What does it cost to align the spins of U¹⁴⁺?

The uranium ion U¹⁴⁺ has 78 electrons and a fixed nucleus, with H = Σᵢ(−½∇ᵢ² − 92/rᵢ) + W (continuum, nonrelativistic, atomic units), where W sums 1/rᵢⱼ over 3003 pairs. Bound the lowest energy E(S) at total spin S = 0, 6, 12, 18, 23, 29, 34, 38 and 39, and compare it with the ground state's, E₀.

Bounds, including those on the percentage cost of full polarization, are rounded outwards (lower ones down, upper ones up). Gaps and percentages come from the printed numbers.

The Hartree–Fock determinant [Xe] 4f¹⁴ 5d¹⁰ ¹S gives E₀ ≤ −25615. A multiplet of spin S or more has a component with 39 + S electrons up and 39 − S down, which fill levels separately. Without W, shell n holds n² of each at −4232/n²:

S | up, by shell | down, by shell | Σ 1/(2n²) | E(S) ≥
0 | 1 + 4 + 9 + 16 + 9 | 1 + 4 + 9 + 16 + 9 | 109/25 | −36904
6 | 1 + 4 + 9 + 16 + 15 | 1 + 4 + 9 + 16 + 3 | 109/25 | −36904
12 | 1 + 4 + 9 + 16 + 21 | 1 + 4 + 9 + 13 | 3461/800 | −36618
18 | 1 + 4 + 9 + 16 + 25 + 2 | 1 + 4 + 9 + 7 | 1223/288 | −35943
23 | 1 + 4 + 9 + 16 + 25 + 7 | 1 + 4 + 9 + 2 | 599/144 | −35208
29 | 1 + 4 + 9 + 16 + 25 + 13 | 1 + 4 + 5 | 95/24 | −33504
34 | 1 + 4 + 9 + 16 + 25 + 18 | 1 + 4 | 15/4 | −31740
38 | 1 + 4 + 9 + 16 + 25 + 22 | 1 | 119/36 | −27979
39 | 1 + 4 + 9 + 16 + 25 + 23 | 0 | 203/72 | −23864

This already excludes S = 39 for the ground state. Smearing the 78 electrons to Gaussians of width s lowers their repulsion, and their difference from a screening charge (charges q shaped like exp(−r²/a²)) has a positive Coulomb energy. Dropping that square gives Onsager's inequality W ≥ Σᵢu(rᵢ) − D, with u(r) = maxₛ[Σq erf(r/√(a² + s²))/r − 1/(√(2π)s)] and D = ΣΣqq′/√(π(a² + a′²)). That leaves independent electrons, whose lowest levels we add up. In −½∇² − 92/r + u with no condition on the spin, (q, a) = (3.4, 0.022), (13.8, 0.078), (33.6, 0.24), (26.8, 0.61) gives D ≤ 9188.55 and, per electron, the lower bounds 1s² −3731.58, 2s² −659.98, 2p⁶ −640.62, 3s² −175.25, 3p⁶ −165.43, 3d¹⁰ −146.57, 4s² −51.74, 4p⁶ −47.10, 4d¹⁰ −38.31, 4f¹⁴ −26.14, 5s² −18.33, 5p⁶ −16.45, 5d¹⁰ −13.08, so E₀ ≥ −16836.92 − 9188.55 ≥ −26026.

Refitting the screening for each S, and taking a determinant of that spin, brackets each excitation energy:

S | determinant | E(S) ≤ | E(S) ≥ | E(S) − E₀
0 | [Xe] 4f¹⁴ 5d¹⁰ | −25615 | −26026 | 0 to 411
6 | [Kr] 4d¹⁰ 4f¹⁴ 5s² 5p⁵ 5d⁵ 5f⁶ | −25589 | −25998 | 0 to 437
12 | [Kr] 4d¹⁰ 4f¹¹ 5s 5p³ 5d⁵ 5f⁷ 6s 6p³ 6d | −25510 | −25908 | 0 to 516
18 | [Kr] 4d⁸ 4f⁷ 5s 5p³ 5d⁵ 5f⁷ 5g² 6s 6p³ 6d⁵ | −25343 | −25725 | 0 to 683
23 | [Ar] 3d¹⁰ 4s² 4p⁴ 4d⁵ 4f⁷ 5s 5p³ 5d⁵ 5f⁷ 5g⁸ 6s 6p³ 6d⁴ | −25128 | −25496 | 119 to 898
29 | [Ar] 3d⁶ 4s 4p³ 4d⁵ 4f⁷ 5s 5p³ 5d⁵ 5f⁷ 5g⁹ 6s 6p³ 6d⁵ 6f⁴ | −24376 | −24709 | 906 to 1650
34 | [Ne] 3s 3p³ 3d⁵ 4s 4p³ 4d⁵ 4f⁷ 5s 5p³ 5d⁵ 5f⁷ 5g⁹ 6s 6p³ 6d⁵ 6f⁷ 7s 7p | −23420 | −23713 | 1902 to 2606
38 | 1s² 2s 2p³ 3s 3p³ 3d⁵ 4s 4p³ 4d⁵ 4f⁷ 5s 5p³ 5d⁵ 5f⁷ 5g⁹ 6s 6p³ 6d⁵ 6f⁷ 6g² 7s 7p³ | −20573 | −20802 | 4813 to 5453
39 | 1s 2s 2p³ 3s 3p³ 3d⁵ 4s 4p³ 4d⁵ 4f⁷ 5s 5p³ 5d⁵ 5f⁷ 5g⁹ 6s 6p³ 6d⁵ 6f⁷ 6g³ 7s 7p³ | −16726 | −16920 | 8695 to 9300

Here are the certificates for four of these rows. For S = 18, (q, a) = (3.7, 0.023), (15.3, 0.084), (29.9, 0.25), (28.2, 0.76) and D ≤ 8362.00 (the unrounded sum of self-energies near 237, 1112, 1427, 417 and cross terms near 733, 497, 155, 1957, 637, 1189). For S = 23, (q, a) = (3.4, 0.022), (13, 0.077), (25, 0.21), (35.5, 0.67) and D ≤ 8141.14 (the unrounded sum of self-energies near 210, 876, 1187, 750 and cross terms near 623, 454, 203, 1640, 772, 1426). For S = 34, (q, a) = (3.4, 0.022), (12, 0.077), (27, 0.28), (34.6, 0.8) and D ≤ 6786.53 (the unrounded sum of self-energies near 210, 746, 1039, 597 and cross terms near 575, 369, 166, 1259, 583, 1244). For S = 39, (q, a) = (3.3, 0.034), (12.6, 0.12), (30.2, 0.34), (31.4, 0.92) and D ≤ 5748.55 (the unrounded sum of self-energies near 128, 528, 1070, 428 and cross terms near 376, 329, 127, 1191, 481, 1091). Lower bounds on the filled levels:

subshell | S = 18 | S = 23 | S = 34 | S = 39
1s | 1↑ 1↓ −3747.78 | 1↑ 1↓ −3754.06 | 1↑ 1↓ −3804.37 | 1↑ −3909.08
2s | 1↑ 1↓ −675.62 | 1↑ 1↓ −681.68 | 1↑ 1↓ −725.87 | 1↑ −779.44
2p | 3↑ 3↓ −656.33 | 3↑ 3↓ −662.53 | 3↑ 3↓ −708.28 | 3↑ −769.70
3s | 1↑ 1↓ −189.94 | 1↑ 1↓ −194.57 | 1↑ −224.11 | 1↑ −246.23
3p | 3↑ 3↓ −180.20 | 3↑ 3↓ −184.96 | 3↑ −215.82 | 3↑ −240.31
3d | 5↑ 5↓ −161.55 | 5↑ 5↓ −166.66 | 5↑ −200.77 | 5↑ −228.71
4s | 1↑ 1↓ −62.55 | 1↑ 1↓ −65.26 | 1↑ −79.79 | 1↑ −89.36
4p | 3↑ 3↓ −57.96 | 3↑ 1↓ −60.71 | 3↑ −75.66 | 3↑ −85.93
4d | 5↑ 3↓ −49.35 | 5↑ −52.23 | 5↑ −68.21 | 5↑ −79.22
4f | 7↑ −37.82 | 7↑ −40.92 | 7↑ −58.79 | 7↑ −69.49
5s | 1↑ −23.60 | 1↑ −24.14 | 1↑ −30.63 | 1↑ −34.64
5p | 3↑ −21.56 | 3↑ −22.08 | 3↑ −28.57 | 3↑ −32.75
5d | 5↑ −17.83 | 5↑ −18.32 | 5↑ −24.83 | 5↑ −29.08
5f | 7↑ −13.12 | 7↑ −13.55 | 7↑ −19.95 | 7↑ −23.84
5g | 2↑ −8.31 | 9↑ −8.60 | 9↑ −13.99 | 9↑ −17.26
6s | 1↑ −10.80 | 1↑ −10.94 | 1↑ −13.19 | 1↑ −14.74
6p | 3↑ −9.94 | 3↑ −10.07 | 3↑ −12.23 | 3↑ −13.79
6d | 5↑ −8.41 | 3↑ −8.56 | 5↑ −10.52 | 5↑ −11.99
6f | empty | empty | 7↑ −8.36 | 7↑ −9.54
6g | empty | empty | empty | 3↑ −6.74
7s | empty | empty | 1↑ −7.19 | 1↑ −7.59
7p | empty | empty | 1↑ −6.75 | 3↑ −7.15

So E(18) ≥ −17362.32 − 8362.00 ≥ −25725, E(23) ≥ −17354.17 − 8141.14 ≥ −25496, E(34) ≥ −16925.92 − 6786.53 ≥ −23713 and E(39) ≥ −11170.62 − 5748.55 ≥ −16920. As −25496 > −25615, every ground state of U¹⁴⁺ has S ≤ 22. S = 18 is not excluded: its determinant is 272 above the best one, but its gap is 382. Between neighbouring rows the bounds prove E(23) < E(29), E(29) < E(34), E(34) < E(38) and E(38) < E(39).

Each gap, split by evaluating the steps in the determinant, against its exchange energy X (uncertified):

S | gap | smearing loss | dropped square | the rest | X | gap/X
0 | 411 | 179 | 229 | 3 | 424 | 0.97
6 | 409 | 177 | 228 | 4 | 424 | 0.96
12 | 398 | 172 | 223 | 3 | 419 | 0.95
18 | 382 | 165 | 214 | 3 | 411 | 0.93
23 | 368 | 157 | 208 | 3 | 410 | 0.90
29 | 333 | 141 | 189 | 3 | 396 | 0.84
34 | 293 | 121 | 170 | 2 | 386 | 0.76
38 | 229 | 91 | 135 | 3 | 357 | 0.64
39 | 194 | 71 | 120 | 3 | 334 | 0.58

From S = 0 to 39 the antiparallel pairs, which no Fermi hole keeps apart, go from 1521 to 0, and the smearing loss from 42% to 21% of X. Full polarization costs between 33.9% and 35.8% of the total binding energy.